Barta's bound for the XXZ model on a 14-site fragment of the square lattice

For 14 spins 1/2, H = Σ (SᵢˣSⱼˣ + SᵢʸSⱼʸ + 0.5 SᵢᶻSⱼᶻ) over 17 bonds: the path 5–6–…–10, 1–2, 1–5, 2–6, 3–4, 3–9, 4–10, 5–11, 6–12, 9–13, 10–14, 11–12, 13–14. Bound the lowest energy E with total Sᶻ = 0, and the step from E to the lowest energy with Sᶻ = 1.

Bounds are rounded outwards (lower ones down, upper ones up) unless marked “about”, and the stars' minima are rounded down. Errors and the step's range come from the printed bounds.

Rotating the sublattice {1,3,6,8,10,11,13} by π about z (Marshall) makes every exchange element −1/2, so E ≥ min Hψ/ψ for any ψ > 0 on the 3432 configurations with 7 spins down. If a counts antiparallel bonds, ψ = 1 has Hψ/ψ = 2.125 − 0.75a. As a is at most 17 and averages 17×2×7×7/(14×13) = 119/13, −10.625 ≤ E ≤ −4.740.

Take ψ = tᵃ with t = 1.23. Exchanging an antiparallel bond's spins adds −½t^(the change in a) to the diagonal energy. The worst configuration at each a:
a | configurations | down spins of the worst | Hψ/ψ
17 | 2 | {1,3,6,8,10,11,13} | −2.125 − ½(5t⁻² + 4t⁻³ + 6t⁻⁴ + 2t⁻⁵) ≥ −6.519
16 | 4 | {2,3,5,7,10,12,13} | −1.875 − ½(1 + 6t⁻² + 5t⁻³ + 3t⁻⁴ + t⁻⁵) ≥ −6.535
15 | 10 | {1,3,6,7,10,11,13} | −1.625 − ½(t² + 8t⁻² + 6t⁻³) ≥ −6.638
14 | 40 | {1,4,6,7,9,11,13} | −1.375 − ½(t² + 1 + 2t⁻¹ + 7t⁻² + 3t⁻³) ≥ −6.564
13 | 108 | {2,3,6,7,10,11,13} | −1.125 − ½(2t² + t + 1 + t⁻¹ + 5t⁻² + 3t⁻³) ≥ −6.618
12 | 212 | {2,3,5,7,9,10,11} | −0.875 − ½(2t² + t + 2 + 3t⁻¹ + 4t⁻²) ≥ −6.545
11 | 426 | {2,4,5,8,9,11,13} | −0.625 − ½(3t² + 2t + 2 + 2t⁻¹ + 2t⁻²) ≥ −6.599
10 | 632 | {1,3,5,7,9,10,11} | −0.375 − ½(t³ + 3t² + t + 3 + t⁻¹ + t⁻²) ≥ −6.427
9 | 748 | {2,3,5,8,9,11,13} | −0.125 − ½(t⁵ + 4t² + t + 1 + t⁻¹ + t⁻²) ≥ −6.411
8 | 564 | {1,4,5,8,9,10,11} | 0.125 − ½(t⁵ + t³ + 4t² + 2) ≥ −6.239
7 | 450 | {1,3,5,8,9,11,13} | 0.375 − ½(2t⁵ + 5t²) ≥ −6.223
6 | 128 | {1,3,4,5,9,10,11} | 0.625 − ½(t⁵ + t³ + 4t²) ≥ −4.739
5 | 84 | {1…7} | 0.875 − ½(2t⁴ + 2t³ + t²) ≥ −4.032
4 | 4 | {1,2,6,7,8,11,12} | 1.125 − ½(t⁴ + t + 2t⁻¹) ≥ −1.448
3 | 18 | {1,2,5,6,7,8,11} | 1.375 − ½(t⁴ + t² + 1) ≥ −1.026
1 | 2 | {1,2,5,6,7,11,12} | 1.875 − ½(t²) ≥ 1.118
So E ≥ −6.638. Raising t worsens the row a = 11, and lowering it a = 15. Numerically, those values of a hold 16% and 7.7% of the true state's weight.

For comparison, a star of d bonds with Sᶻ = m has its lowest level at −Δ/4 − ½√((d+1)²/4 + (Δ² − 1)m²) if |m| ≤ (d − 1)/2, where Δ = 0.5 is the zz coupling. Its polarized states, at Δd/4, lie higher. H is the sum of the stars of 2, 3 and 4 bonds around {1,3,6,8,10,11,13}, with the minima −0.125 − ½√(1.5² − 0.75×0.5²), −0.125 − 4/4 and −0.125 − ½√(2.5² − 0.75×0.5²), so E ≥ −5×0.844 − 1.125 − 1.357 = −6.702.

The eigenvector certifies −6.11619 ≤ E ≤ −6.11618. Barta's and Rayleigh's bounds, each optimized, with parameters counted after symmetry and errors relative to that upper end:
  tᵃ (1 parameter): −6.611 (8.1%) and −5.694 (6.9%)
  a factor per bond (6 parameters): −6.465 (5.7%) and −5.820 (4.8%)
  + pairs at distance 2 (13 parameters, 0.1 s): −6.232 (1.9%) and −6.000 (1.9%)
  + all pairs (23 parameters, 0.1 s): −6.179 (1.0%) and −6.11531 (0.014%)
Rayleigh's best t is about 1.353, and at its unrounded value Barta's bound is about −8.7.

With 6 spins down, such functions give [−5.923, −5.7586]. So by them alone the step lies between −5.923 + 6.11531 = 0.19231 and −5.7586 + 6.179 = 0.4204. That sector's eigenvector certifies [−5.76647, −5.76646], and the two eigenvectors narrow the difference to [0.34971, 0.34973].